How many s, p, d and f electrons does Kr⁵⁺ have?

Kr⁵⁺ (gallium-like krypton) has 31 electrons and a fixed nucleus, with H = Σᵢ(−½∇ᵢ² − 36/rᵢ) + W (continuum, nonrelativistic, atomic units), where W sums 1/rᵢⱼ over 465 pairs. Let n count the electrons with orbital angular momentum l. Bound ⟨n⟩ in an exact ground state, of energy E.

Bounds are rounded outwards (lower ones down, upper ones up). The gap and percentages come from the printed numbers.

The Hartree–Fock determinant [Ar] 3d¹⁰ 4s² 4p ²P° gives E ≤ −2745.2. So for any number t, a lower bound L on H + tn gives, in the ground state, t⟨n⟩ ≥ L − E ≥ L + 2745.2. Smearing the 31 electrons to Gaussians of width s lowers their repulsion, and their difference from a screening charge (charges q shaped like exp(−r²/a²)) has a positive Coulomb energy. Dropping that square gives Onsager's inequality W ≥ Σᵢu(rᵢ) − D, with u(r) = maxₛ[Σq erf(r/√(a² + s²))/r − 1/(√(2π)s)] and D = ΣΣqq′/√(π(a² + a′²)). That leaves independent electrons, whose lowest levels we add up. At t = 0, (q, a) = (1.8, 0.043), (6.3, 0.13), (16.1, 0.4), (6.7, 0.96) gives D ≤ 1056.26 (the unrounded sum of self-energies near 30.1, 122, 259, 18.7 and cross terms near 93.4, 81.3, 14.2, 272, 49.2, 117). At a few radii, with one term for each Gaussian and the smeared electron's self-energy last, adding the terms as rounded:

r | best s | u(r) | screened charge 36 − ru
0.02 | 0.029 | 37 + 53 + 45 + 8 − 14 = 129 | 33.4
0.05 | 0.037 | 28.3 + 50.3 + 45.0 + 7.9 − 10.8 = 120.7 | 30.0
0.1 | 0.054 | 17.3 + 43.2 + 44.1 + 7.8 − 7.4 = 105.0 | 25.5
0.2 | 0.087 | 9.0 + 29.3 + 41.1 + 7.7 − 4.6 = 82.5 | 19.5
0.5 | 0.18 | 3.60 + 12.58 + 28.76 + 7.11 − 2.22 = 49.83 | 11.1
1 | 0.38 | 1.80 + 6.30 + 15.93 + 5.56 − 1.05 = 28.54 | 7.5
2 | 0.86 | 0.90 + 3.15 + 8.03 + 3.26 − 0.46 = 14.88 | 6.2

Lower bounds on the filled levels of −½∇² − 36/r + u are 1s² −525.02, 2s² −72.70, 2p⁶ −66.91, 3s² −13.52, 3p⁶ −11.31, 3d¹⁰ −7.18, 4s² −3.72, 4p −3.10, so E ≥ −1774.14 − 1056.26 ≥ −2830.4. That gap, 85.2 or 3.1% of the upper bound's size, gets divided by t, so t can't be small, while a large t distorts the atom.

The term tn shifts every level of one l by t, so t > 0 bounds the count from below and t < 0 from above. Each time the screening is refitted and the levels are refilled. An l that the determinant leaves empty is only lowered. The table has the best t tried from a round series, and, if that gives information, a smaller and a larger one.

l | t | L | count
s | 30 | −2687.4 | ≥ 1.9
s | 70 | −2527.5 | ≥ 3.1
s | 150 | −2360.9 | ≥ 2.5
s | −7 | −2893.0 | ≤ 21.2
s | −15 | −2997.3 | ≤ 16.9
s | −30 | −3287.8 | ≤ 18.1
p | 30 | −2585.4 | ≥ 5.3
p | 70 | −2345.5 | ≥ 5.7
p | 150 | −2294.2 | ≥ 3.0
p | −7 | −2940.8 | ≤ 28.0
p | −15 | −3115.0 | ≤ 24.7
p | −30 | −3506.5 | ≤ 25.4
d | 1000 | −2752.3 | ≥ −0.1 (no information)
d | −7 | −2917.1 | ≤ 24.6
d | −15 | −3046.9 | ≤ 20.2
d | −30 | −3360.2 | ≤ 20.5
f | −5 | −2838.3 | ≤ 18.7
f | −10 | −2863.9 | ≤ 11.9
f | −20 | −2997.8 | ≤ 12.7

With the s levels lowered by 15, (q, a) = (2.1, 0.046), (7.3, 0.14), (13.2, 0.46), (7.6, 2.9) gives D ≤ 826.66 and, per electron, the lower bounds 1s² −549.39, 2s² −97.80, 2p⁶ −76.96, 3s² −36.39, 4s² −22.81, 3p⁶ −19.24, 5s² −18.50, 6s² −16.79, 7s² −16.06, 8s² −15.71, 9s² −15.51, 3d −15.44, so H + tn ≥ −2170.56 − 826.66 ≥ −2997.3. Compared with t = 0, the filling has 2 more in 5s, 2 more in 6s, 2 more in 7s, 2 more in 8s and 2 more in 9s, with 9 fewer in 3d and 1 fewer in 4p. Hence the s count is ≤ (−2997.3 + 2745.2)/(−15) ≤ 16.9.

With the p levels lowered by 15, (q, a) = (2.1, 0.045), (7.1, 0.14), (10.2, 0.44), (11.2, 1.6) gives D ≤ 804.52 and, per electron, the lower bounds 1s² −536.78, 2p⁶ −94.10, 2s² −84.80, 3p⁶ −34.90, 3s² −21.99, 4p⁶ −21.37, 5p⁶ −17.47, 3d −16.29, so H + tn ≥ −2310.47 − 804.52 ≥ −3115.0. Compared with t = 0, the filling has 5 more in 4p and 6 more in 5p, with 9 fewer in 3d and 2 fewer in 4s. Hence the p count is ≤ (−3115.0 + 2745.2)/(−15) ≤ 24.7.

With the f levels lowered by 10, (q, a) = (1.8, 0.043), (6.6, 0.13), (13, 0.41), (9.4, 1.3) gives D ≤ 911.75 and, per electron, the lower bounds 1s² −531.85, 2s² −79.45, 2p⁶ −73.72, 3s² −18.03, 3p⁶ −15.87, 3d¹⁰ −12.00, 4f³ −11.96, so H + tn ≥ −1952.08 − 911.75 ≥ −2863.9. Compared with t = 0, the filling has 3 more in 4f, with 2 fewer in 4s and 1 fewer in 4p. Hence the f count is ≤ (−2863.9 + 2745.2)/(−10) ≤ 11.9.

Taking the best rows, and that each count lies between 0 and 31:

l | determinant | certified
s | 2 + 2 + 2 + 2 | 3.1 to 16.9
p | 6 + 6 + 1 | 5.7 to 24.7
d | 10 | 0.0 to 20.2
f | 0 | 0.0 to 11.9

The lower bounds account for 8.8 of the 31 electrons, or 28%. The table shows a positive mean count for s and p, and leaves that open for d and f.